Stark shift of 4-fluorothiophenol at 20 kV/cm

Treat 4-fluorothiophenol (SMILES Fc1ccc(S)cc1), with the dihedral C–C–S–H near 0°, as a rigid rotor with principal axes a, b and c, ignoring nuclear spin and any torsion or inversion (whose tunnelling can average away a component of a real dipole). Its calculated dipole (B3LYP/def2-SVPD) is 0.78 D along the a axis and 0.75 D along the b axis. With no angular momentum about the field, a state is a function of the field's direction n = (x, y, z) in the frame (a, b, c). In GHz, with its rounded rotational constants, a coupling of 0.5034 per D·kV/cm and L = −i n×∇ on the unit sphere,

H = 5.56 L_x² + 0.95 L_y² + 0.811 L_z² − 7.85x − 7.55y.

Bound its lowest eigenvalue E, and how well 20 kV/cm orients the dipole. All claims are about this model, not about experiment.

Bounds, including derived ones and any figure marked "at least", are rounded outwards (lower ones down, upper ones up), and the field term's minimum is rounded down. Gaps and percentages come from the printed bounds.

The field term alone gives E ≥ −10.8916. To use the kinetic energy, take Barta's bound E ≥ min Hψ/ψ with ψ = exp(k·n). The linear part of this local energy is (1.761k_x − 7.85)x + (6.371k_y − 7.55)y, when k_z = 0, and the rest is −5.56(n×k)_x² − 0.95(n×k)_y² − 0.811(n×k)_z². Cancelling the linear part, with k ≈ (4.46, 1.19, 0), proves E ≥ −26.7, worse than before. The better choice k = (1.3, 0.67, 0) has

Hψ/ψ ≈ −5.5607x − 3.2814y − 0.3641x² + 1.4128xy − 1.3706y² − 4.1014z².

Add 4.102(x² + y² + z² − 1), which is zero, and complete the squares:

3.738(x + 0.189y − 0.7438)² + 2.598(y − 0.4293)² + 0.000616z² − 6.6489.

Done in exact fractions, this gives E ≥ −6.649.

From above, k = (1.8, 0.84, 0) has |⟨n⟩| = coth 2|k| − 1/(2|k|) = 0.748991, with |k| = 1.98635, and energy (0.748991/1.98635)(0.8805·1.8² + 3.1855·0.84² − 7.85·1.8 − 7.55·0.84). Hence E ≤ −5.796.

For a convergent ladder, keep the spherical harmonics up to J, and within the rest replace the field term by its minimum, about −10.8916. That lowers H and leaves only shell J + 1 coupled; higher shells lie above 0.811(J + 2)(J + 3) − 10.8916. At J = 0 the coupled levels solve E = −7.85²/[3(−9.13 − E)] − 7.55²/[3(−4.52 − E)], the rest of shell 1 lies at −4.38, and the bound is the least of all these.

J | lower | Ritz (upper) | gap/|E| | time
0 | −12 | 0 | 206% | 5 ms
1 | −8.4 | −4.8 | 62% | 5 ms
2 | −5.97 | −5.72 | 4.3% | 5 ms
3 | −5.8383 | −5.8299 | 0.14% | 6 ms
4 | −5.83518 | −5.83499 | 0.0033% | 7 ms
5 | −5.8351239 | −5.8351211 | 4.8×10⁻⁵% | 8 ms
6 | −5.8351233 | −5.8351232 | 1.7×10⁻⁶% | 10 ms

So the exponentials miss E by 14% from below and 0.67% from above, and the ladder passes them at J = 2 and J = 3. Second-order perturbation theory, −(7.85²/1.761 + 7.55²/6.371)/3 = −14.65, is too low by at least 8.8. Harmonic libration about the field, with quanta 4.203 and 8.304, gives half their sum less 10.8916, or −4.638, too high by at least 1.1. Taken alone, the dipole along a gives [−4.5889, −4.5888] and the dipole along b gives [−2.4340, −2.4339]; their sum is too low by at least 1.1.

E is concave in the field, and its slope against the relative field is −√(7.85² + 7.55²)⟨cos⟩, for the angle between dipole and field. At 19.8 and 20.2 kV/cm it is at least −5.75771 and −5.9127, against at most −5.83512 midway. So (−5.75771 + 5.83512)/0.01 ≤ √(7.85² + 7.55²)⟨cos⟩ ≤ (−5.83512 + 5.9127)/0.01, and for 4-fluorothiophenol ⟨cos⟩ lies in [0.7107, 0.7123]. The last Ritz state has ⟨n⟩ = (0.673, 0.327, 0), uncertified, for a dipole along (0.721, 0.693, 0). The next eigenvalue of this H, 1.761 above E without a field, lies in [−0.7254160, −0.7254144] by the last row's matrices, which is 5.10970 to 5.10971 above it.

Gaps and ratios use the printed bounds unless stated. Intermediate decimals and uncertified values are each rounded from full precision. The comparisons with E use the table's best bounds, which are tighter than the worked exponentials'.